The transverse-field Ising model on a rhombic dodecahedron, at Γ = 3

With Pauli matrices on 14 sites, H = C − Γ Σ Xᵢ and C = Σ J ZᵢZⱼ over 24 bonds:
J = 1 on the path 1–2–…–13, 1–4, 1–6, 2–7, 2–13, 3–12, 4–11, 5–10, 6–9, 8–13, 8–14, 10–14, 12–14
Bound the lowest energy E₀.

Bounds are rounded outwards (lower ones down, upper ones up), and the values g(b) are rounded down before they are summed. Errors come from the printed bounds.

C is least, −24, in 2 configurations, such as {2,4,6,8,10,12} down. So −24 − 14×3 = −66 ≤ E₀ ≤ −42, the energy with every X = 1. Give each site half of its bonds' energy, of size at most ½Σ|J|. Xᵢ anticommutes with that, so E₀ ≥ −8×√(3² + 1.5²) − 6×√(3² + 2²) ≥ −48.467.

No off-diagonal element is positive, so E₀ ≥ min Hψ/ψ over configurations, for any ψ > 0 (Barta). Take ψ = r^(C/2) with r = 0.8536. If flipping site i raises C by 2bᵢ, then Hψ/ψ = Σ g(bᵢ) with g(b) = −b/2 − 3×0.8536ᵇ, which is at least −3.593 at b = 4, −3.366 at 3, −3.186 at 2, −3.061 at 1, −3 at 0, −3.015 at −1, −3.118 at −2, −3.324 at −3, −3.651 at −4. The worst configuration at 7 of the 21 values of C:
C | configurations | down spins of the worst | Hψ/ψ
−24 | 2 | {2,4,6,8,10,12} | 6g(4) + 8g(3) ≥ −48.486
−18 | 16 | {1,2,4,6,8,10,12} | 3g(4) + 7g(3) + 3g(2) + g(−3) ≥ −47.223
−16 | 12 | {2,4,6,8,10} | 5g(4) + 4g(3) + 4g(1) + g(−4) ≥ −47.324
−6 | 1248 | {1,3,5,7,9} | g(4) + 5g(3) + 2g(2) + 2g(0) + g(−2) + 3g(−3) ≥ −45.885
0 | 3176 | {2,4,6} | 3g(4) + g(3) + 3g(1) + 3g(−1) + g(−3) + 3g(−4) ≥ −46.65
8 | 702 | {2,4} | 2g(4) + 2g(1) + 4g(−1) + 2g(−3) + 4g(−4) ≥ −46.62
24 | 2 | {} | 8g(−3) + 6g(−4) ≥ −48.498
The other 14 values of C give at least −47.204, so Barta's bound is E₀ ≥ −48.498.

The eigenvector certifies −44.28553 ≤ E₀ ≤ −44.28552. It has mean X ≈ 0.93, and weight ≈ 0.016 on the 2 minima of C. Optimized Barta and Rayleigh bounds, with sizes counted after symmetry, and errors from that upper end relative to the 2.28552 that it gains below −42:
  log ψ ∝ C (1 parameter): −48.486 (184%) and −44.164 (5.3%)
  + ZᵢZⱼ at distance 2 (4 parameters): −45.183 (39%) and −44.269 (0.72%)
  + all ZᵢZⱼ (7 parameters): −44.713 (19%) and −44.2834 (0.093%)
  + any function of each bᵢ (10 parameters): −44.476 (8.3%) and −44.28453 (0.043%)
Minimizing ⟨H⟩ subject only to ⟨O†O⟩ ≥ 0 needs no enumeration. It gives −44.458 (7.5%; 23 moments) with O spanned by 1 and single Paulis, −44.458 (7.5%; 39 moments) with bond ZZ too and −44.301 (0.68%; 202 moments, 0.8 s) with all bond strings.

The two simple lower bounds at other fields, each retuned:
Γ | anticommutation ≥ | r | Barta ≥ | E₀ ≤
0.25 | −24.26 | 0.475 | −24.30 | −24.13
1 | −27.84 | 0.686 | −27.92 | −26.09
10 | −142.09 | 0.9515 | −142.10 | −140.60